Exactly solvable pieces for the spin-1 Heisenberg model on the J₁–J₂ kagome lattice, J = (1, 2/3)

Spins 1 sit on the infinite J₁–J₂ kagome lattice. Its 2D cell has three sites (A1 to A3), and A2(1,−1) is A2 shifted by (1,−1) cells. Each cell's twelve bonds form two symmetry classes:
class 1, J₁ = 1: A1–A2, A1–A2(1,−1), A1–A3, A1–A3(0,−1), A2–A3, A2–A3(−1,0) (first neighbours, making a connected net)
class 2, J₂ = 2/3: A1–A2(1,0), A1–A2(0,−1), A1–A3(−1,0), A1–A3(1,−1), A2–A3(0,−1), A2–A3(−1,1) (second neighbours, making separate nets)
H = Σ J Sᵢ·Sⱼ counts each bond once, with ħ = 1. Bound the ground-state energy per site, e.

Decimal bounds are rounded outwards (lower ones down, upper ones up). Gaps and percentages come from the printed numbers.

Let cₖ be the mean of ⟨S·S⟩ over class k. The classes have 2 and 2 bonds per site, so e = 2c₁ + (4/3)c₂. An operator inequality on a small piece, averaged over its symmetry copies, constrains c₁ and c₂ in any state. Minimizing e under such constraints gives a lower bound. A piece's sites are numbered as listed, and a sum of spins shares its letter with its quantum number.

Single bonds allow −2 ≤ c₁, c₂ ≤ 1, so e ≥ −20/3, with the optimum c = (−2, −2).

Stars.
(a) On the four-arm star {A1, A2, A3, A3(0,−1), A2(1,−1)}, K = S₂+S₃+S₄+S₅ and T = S₁+K give S₁·K = (1/2)T(T+1) − (1/2)K(K+1) − 1, with minimum −5 at (K, T) = (4, 3) (next −4 at (3, 2), then −3 at (2, 1)). Its four bonds of class 1 give 4c₁ ≥ −5, which the last optimum's −8 violates.
(b) On the eight-arm star {A1, A2, A3, A2(1,0), A2(0,−1), A3(−1,0), A3(0,−1), A2(1,−1), A3(1,−1)}, K = S₂+…+S₉ and T = S₁+K give S₁·K = (1/2)T(T+1) − (1/2)K(K+1) − 1, with minimum −9 at (K, T) = (8, 7) (next −8 at (7, 6), then −7 at (6, 5)). Its bonds 1–2, 1–3, 1–7, 1–8 (class 1) and 1–4, 1–5, 1–6, 1–9 (class 2) give 4c₁ + 4c₂ ≥ −9, which the last optimum's −16 violates.
By (a) and (b), e = (1/6)(4c₁) + (1/3)(4c₁ + 4c₂) ≥ −5/6 − 3 = −23/6, now at c = (−5/4, −1).

Simplices.
(c) On the triangle {A1, A2(1,0), A3(1,−1)}, T = S₁+S₂+S₃ gives S₁·S₂ + S₁·S₃ + S₂·S₃ = (1/2)T(T+1) − 3, with minimum −3 at T = 0 (next −2 at 1, then 0 at 2). Its three bonds of class 2 give 3c₂ ≥ −3, which the last optimum's −3 just meets.
(d) The triangle {A1, A3, A2(1,0)} has the levels of (c). Its bonds 1–2, 2–3 (class 1) and 1–3 (class 2) give 2c₁ + c₂ ≥ −3, which the last optimum's −7/2 violates.
By (c) and (d), e = (1/9)(3c₂) + (2c₁ + c₂) ≥ −1/3 − 3 = −10/3, now at c = (−1, −1).

Complete multipartite pieces gain nothing, as c = (−1, −1) still satisfies all 3 inequalities kept for these pieces, which aren't listed here.

Pieces with weighted inner bonds.
(e) On the four-triangle windmill {A1, A2, A3(−1,0), A3, A2(1,0), A2(0,−1), A3(0,−1), A2(1,−1), A3(1,−1)}, K = S₂+S₃, L = S₄+S₅, M = S₆+S₇, N = S₈+S₉, P = K+L+M+N and T = S₁+P give 2S₁·P + S₈·S₉ + S₆·S₇ + S₄·S₅ + S₂·S₃ = T(T+1) − P(P+1) + (1/2)N(N+1) + (1/2)M(M+1) + (1/2)L(L+1) + (1/2)K(K+1) − 10, with minimum −14 at (K, L, M, N, P, T) = (1, 1, 1, 1, 4, 3), (1, 1, 1, 2, 5, 4), (1, 1, 2, 2, 6, 5), (1, 2, 2, 2, 7, 6) and (2, 2, 2, 2, 8, 7) (next −13), up to swapping like groups of sites. Its eight class-1 and four class-2 bonds, counted with their weights, give 12c₁ + 8c₂ ≥ −14, which the last optimum's −20 violates.
By (e), e = (1/6)(12c₁ + 8c₂) ≥ −7/3, now at c = (−7/10, −7/10).

Trial states give upper bounds.
Point the spins in a plane, with A1 at 0°, A2 at 120°, A3 at 240° in every cell. Then c₁ = cos 120° and c₂ = cos 120°, so e ≤ −5/3 < −1.6666.
Put A3 down and A1 and A2 up in every cell. Then 4 of 6 and 4 of 6 bonds are antiparallel, so c = (−1/3, −1/3) and e ≤ −10/9 < −1.1111.
On each antiparallel bond, with i up and j down, now apply exp(−2iθ SˣᵢSʸⱼ), and write s = sin θ, u = cos θ. These gates commute, and a partner of spin S shortens a site's mean spin by u^(2S). Summing 2S over a site's partners gives m = 8 (A1, A2) and 16 (A3). With g = uᵐ⁻¹, a gated bond's ⟨S·S⟩ is multiplied by gᵢgⱼ + s(gᵢ + gⱼ), and any other's by u^(2S) for each partner that its ends don't share:
  c₁ = (1/3)u⁴ − (2/3)u²² − (2/3)su⁷ − (2/3)su¹⁵
  c₂ = (1/3)u⁸ − (2/3)u²² − (2/3)su⁷ − (2/3)su¹⁵
At s = 0.1, c ≈ (−0.39638, −0.40288) and e ≤ −1.3299.

Each row keeps the pieces above it, except in the last column. Gaps run from the exact fractions above to the −5/3 of the coplanar state, relative to its magnitude.
pieces added | inequalities kept for these pieces (the strongest for each left side) | e ≥ | gap | e ≥ from these and single bonds
single bonds | 4 | −6.6667 | 300% | −6.6667
stars | 7 | −3.8334 | 130% | −3.8334
simplices | 3 | −3.3334 | 100% | −3.3334
complete multipartite pieces | 3 | −3.3334 | 100% | −4.3334
pieces with weighted inner bonds | 64 | −2.3334 | 40% | −2.3334
The last column also rests on:
  4c₁ + 2c₂ ≥ −8, from equal weights on the complete bipartite graph of 2 + 3 sites {A1, A2, A3, A3(−1,0), A3(0,−1)}
  4c₁ + 4c₂ ≥ −10, from equal weights on the complete bipartite graph of 2 + 4 sites {A1, A1(1,0), A3, A2(1,0), A2(1,−1), A3(1,−1)}
  for complete multipartite pieces, e = (1/3)(4c₁ + 2c₂) + (1/6)(4c₁ + 4c₂) ≥ −8/3 − 5/3 = −13/3
Of the inequalities kept in all rows together, 70 aren't printed above, as no bound in the table needs them.

So −2.3334 ≤ e ≤ −1.6666. With e ≤ −5/3, single bonds and the lettered inequalities force −1.250 ≤ c₁ ≤ −0.166; −1.000 ≤ c₂ ≤ 0.625.

Varying J₂ alone also uses:
  10c₁ ≥ −8, from weights 2 (1–2, 1–3, 1–4, 1–5) and 1 (2–3, 4–5) on the bow tie {A1, A2, A3, A3(0,−1), A2(1,−1)}
  10c₂ ≥ −8, from weights 2 (1–2, 1–3, 1–4, 1–5) and 1 (2–3, 4–5) on the bow tie {A1, A2(1,0), A3(1,−1), A2(0,−1), A3(−1,0)}
  14c₁ + 2c₂ ≥ −12, from weights 3 (1–2, 1–3, 1–4, 1–5) and 1 (2–4, 2–5, 3–4, 3–5) on the square pyramid {A1, A2, A2(1,−1), A3, A3(0,−1)}
  8c₁ + 12c₂ ≥ −14, from weights 2 (1–2, 1–3, 1–4, 1–5, 1–6, 1–7, 1–8, 1–9) and 1 (2–3, 4–5, 6–7, 8–9) on the four-triangle windmill {A1, A2, A3(0,−1), A3, A2(1,−1), A2(1,0), A3(1,−1), A2(0,−1), A3(−1,0)}
The bound is then a broken line:
J₂ | optimal c | e ≥
0 to 1/7 | (−4/5, −2/5) | −8/5 − (4/5)J₂
1/7 to 2/3 | (−17/22, −13/22) | −17/11 − (13/11)J₂
2/3 to 3/2 | (−7/10, −7/10) | −7/5 − (7/5)J₂
3/2 to 2 | (−11/20, −4/5) | −11/10 − (8/5)J₂